Heat-bath dynamics of the paths of a 3-state Markov chain

A doubly infinite sequence of the letters a, b, c is a stationary Markov chain, whose transition matrix is [[3,1,1], [1,2,2], [1,2,2]]/5. At rate 1 each site is redrawn given all the others. Bound the generator's gap Δ in equilibrium.

All bounds are rounded outwards (lower ones down, upper ones up). The percentage width comes from the printed bounds, as does the percentage after “at least”, which is rounded down.

Minus the generator is H = Σhᵢ, with projectors hᵢ = 1 − (conditional average over site i). In each context, with a dot for that site, the odds of a:b:c are
9:1:1 in a·a
3:2:2 in a·b a·c b·a c·a
1:4:4 in b·b b·c c·b c·c

Path coupling gives Δ ≥ κ if a one-site difference between two copies always heals faster, by κ, than it spreads. The difference heals at rate 1, and spreads at the total variation by which it shifts a neighbour's law. When the site beyond is a, b, c, that is:
difference | either side | worst total
a/b | 30/77, 20/63, 20/63 | 60/77
a/c | 30/77, 20/63, 20/63 | 60/77
b/c | 0, 0, 0 | 0
So κ = 1 − 60/77 = 17/77.

On 2 free sites (in parentheses) between fixed ones, the slowest blocks of H are
a(aa,ab,ac,ba,bb,bc,ca,cb,cc)a: [[28,−7,−7,−7,0,0,−7,0,0], [−63,114,−7,0,−22,0,0,−22,0], [−63,−7,114,0,0,−22,0,0,−22], [−63,0,0,114,−22,−22,−7,0,0], [0,−33,0,−33,110,−22,0,−22,0], [0,0,−33,−33,−22,110,0,0,−22], [−63,0,0,−7,0,0,114,−22,−22], [0,−33,0,0,−22,0,−33,110,−22], [0,0,−33,0,0,−22,−33,−22,110]]/77, eigenvalues 0, 47/77, 1 (×2), 107/77, 2 (×4)
a(aa,ab,ac,ba,bb,bc,ca,cb,cc)b (and 3 more with this spectrum): [[522,−198,−198,−63,0,0,−63,0,0], [−297,891,−198,0,−198,0,0,−198,0], [−297,−198,891,0,0,−198,0,0,−198], [−567,0,0,1246,−308,−308,−63,0,0], [0,−297,0,−77,880,−308,0,−198,0], [0,0,−297,−77,−308,880,0,0,−198], [−567,0,0,−63,0,0,1246,−308,−308], [0,−297,0,0,−198,0,−77,880,−308], [0,0,−297,0,0,−198,−77,−308,880]]/693, characteristic polynomial x(x − 1)²(x − 2)⁴(1617x² − 3234x + 1417), eigenvalues 0, 0.648, 1 (×2), 1.35, 2 (×4)

A short certificate, checked exactly, is M = {h₁,h₂} + ΣᵢΣ_P aᵢ(P) Pᵢ ≥ 0, where h = ΣP, with one projector P for each context:
context | a₁, a₂ | 1 − Σa
a·a, c·b, c·c | 0.35, 0.37 | 0.28
a·b, a·c | 0.45, 0.27 | 0.28
b·a, c·a | 0.3, 0.42 | 0.28
b·b, b·c | 0.4, 0.32 | 0.28
The anticommutators have total weight 1 at distance 1, as in H², and farther terms commute and have products ≥ 0. So the translates of M add up to at most H² − 0.28H, and Δ ≥ 0.28.

The transfer matrix on a, b, c is [[3,1,1], [1,2,2], [1,2,2]]/5. From x(5x − 2)(x − 1) = 0 its top eigenvalue is 1, with eigenvector (1, 1, 1). So P(aa) = 1/5, P(ab) = 1/15, P(ac) = 1/15, P(ba) = 1/15, P(bb) = 2/15, P(bc) = 2/15, P(ca) = 1/15, P(cb) = 2/15, P(cc) = 2/15.

Upper bounds. A test function Σₓe^(ikx)uₓ gives Δ ≤ f/S, its Dirichlet form over its variance, per site. Below, [w] is 1 where the string w occurs and 0 elsewhere. For u = [a] at k = 0, f sums probability × rate × |change|² over one direction of each move that contributes: a(b→a)a 1/75 × 9/11 × 1; a(b→a)b 2/75 × 3/7 × 1; a(b→a)c 2/75 × 3/7 × 1; a(c→a)a 1/75 × 9/11 × 1; a(c→a)b 2/75 × 3/7 × 1; a(c→a)c 2/75 × 3/7 × 1; b(b→a)a 2/75 × 3/7 × 1; b(b→a)b 4/75 × 1/9 × 1; b(b→a)c 4/75 × 1/9 × 1; b(c→a)a 2/75 × 3/7 × 1; b(c→a)b 4/75 × 1/9 × 1; b(c→a)c 4/75 × 1/9 × 1; c(b→a)a 2/75 × 3/7 × 1; c(b→a)b 4/75 × 1/9 × 1; c(b→a)c 4/75 × 1/9 × 1; c(c→a)a 2/75 × 3/7 × 1; c(c→a)b 4/75 × 1/9 × 1; c(c→a)c 4/75 × 1/9 × 1. S is the Fourier sum of the covariances at all distances. The best few distinct bounds from each length of string, with k the best multiple of π/2 or π/3 for each u:
u | mean | covariance at distance 0, 1, … | k | S | f | Δ ≤
[a] | 1/3 | 2/9, 4/45, 8/225 | 0 | 14/27 | 334/2079 | 167/539
[b] | 1/3 | 2/9, 1/45, 2/225 | 0 | 8/27 | 430/2079 | 215/308
[a] − [b] | 0 | 2/3, 1/5, 2/25 | 0 | 4/3 | 122/231 | 61/154
[b] − [c] | 0 | 2/3, 0, 0 | 0 | 2/3 | 2/3 | 1
[aa] | 1/5 | 4/25, 2/25, 4/125 | 0 | 32/75 | 344/1925 | 129/308
[bb] | 2/15 | 26/225, 8/225, 4/1125 | 0 | 134/675 | 68/315 | 510/469
[aaa] | 3/25 | 66/625, 36/625, 18/625 | 0 | 198/625 | 8226/48125 | 457/847
[bbb] | 4/75 | 284/5625, 104/5625, 32/5625 | 0 | 68/675 | 3524/23625 | 881/595
Optimizing u on 2, 3, 4, 5 sites (6, 18, 54, 162 parameters, 0.1 s) gives Δ ≤ 0.3096, 0.3090, 0.3088, 0.3088 at k = 0.

Lower bounds. Let εₘ be the least nonzero level of m consecutive terms with the worst fixed boundary. Terms more than 1 apart commute, so their products are ≥ 0, and ‖h‖ ≤ 1. Squaring the block and adding its translates, as Knabe did, then gives Δ ≥ (mεₘ − 1)/(m − 1). Gosset and Mozgunov's weights j(m + 1 − j) on the terms give (35/32)(ε₅ − 1/7) at m = 5. More flexibly, a semidefinite program makes Σᵢⱼhᵢhⱼ/(m − |i − j|) − γΣhᵢ/m + Y⊗1 − 1⊗Y ≥ 0 on the block, where Y acts on the excited states of m − 1 terms, within each class of strings that they connect. Over all translates Y cancels and only distant products are missing, so H² ≥ γH and Δ ≥ γ.
m | largest matrix | εₘ ≥ | that boundary | Knabe | Gosset–Mozgunov | unknowns in Y | γ | seconds
2 | 9 | 47/77 | a…a | 17/77 | 17/77 | 27 | 0.288 | 0.04
3 | 27 | 0.4689 | a…a | 0.203 | 0.234 | 324 | 0.3017 | 0.1
4 | 81 | 0.4062 | a…a | 0.208 | 0.245 | 3159 | 0.3066 | 8
5 | 243 | 0.3741 | a…a | 0.217 | 0.252 | – | not run | 0.3

What mattered at m = 3. Each version of that inequality is limited by a worst block state (uncertified), whose products at distance 0, 1, … add up to about the best γ, in units of its energy. With Y = 0 it has 25, 50, 25% of its energy on successive terms, whereas Y forces equal shares.
version | % of its energy in the leading contexts | products by distance | γ
Y = 0 | a·a: 41.6, a·b: 13.5, a·c: 13.5, b·a: 13.5, the rest: 17.9 | 1.000, −0.797, 0.001 | 0.203
no products beyond distance 1 | a·a: 24.1, a·b: 15.4, a·c: 15.4, b·a: 15.4, the rest: 29.7 | 1.000, −0.710 | 0.290
full | a·a: 19, a·b: 15, a·c: 15, b·a: 15, the rest: 36 | 1.000, −0.701, 0.003 | 0.3017

So 0.3066 ≤ Δ ≤ 0.3088, a width of 0.71% of the upper bound. The level ε₅ exceeds Δ by at least 21%.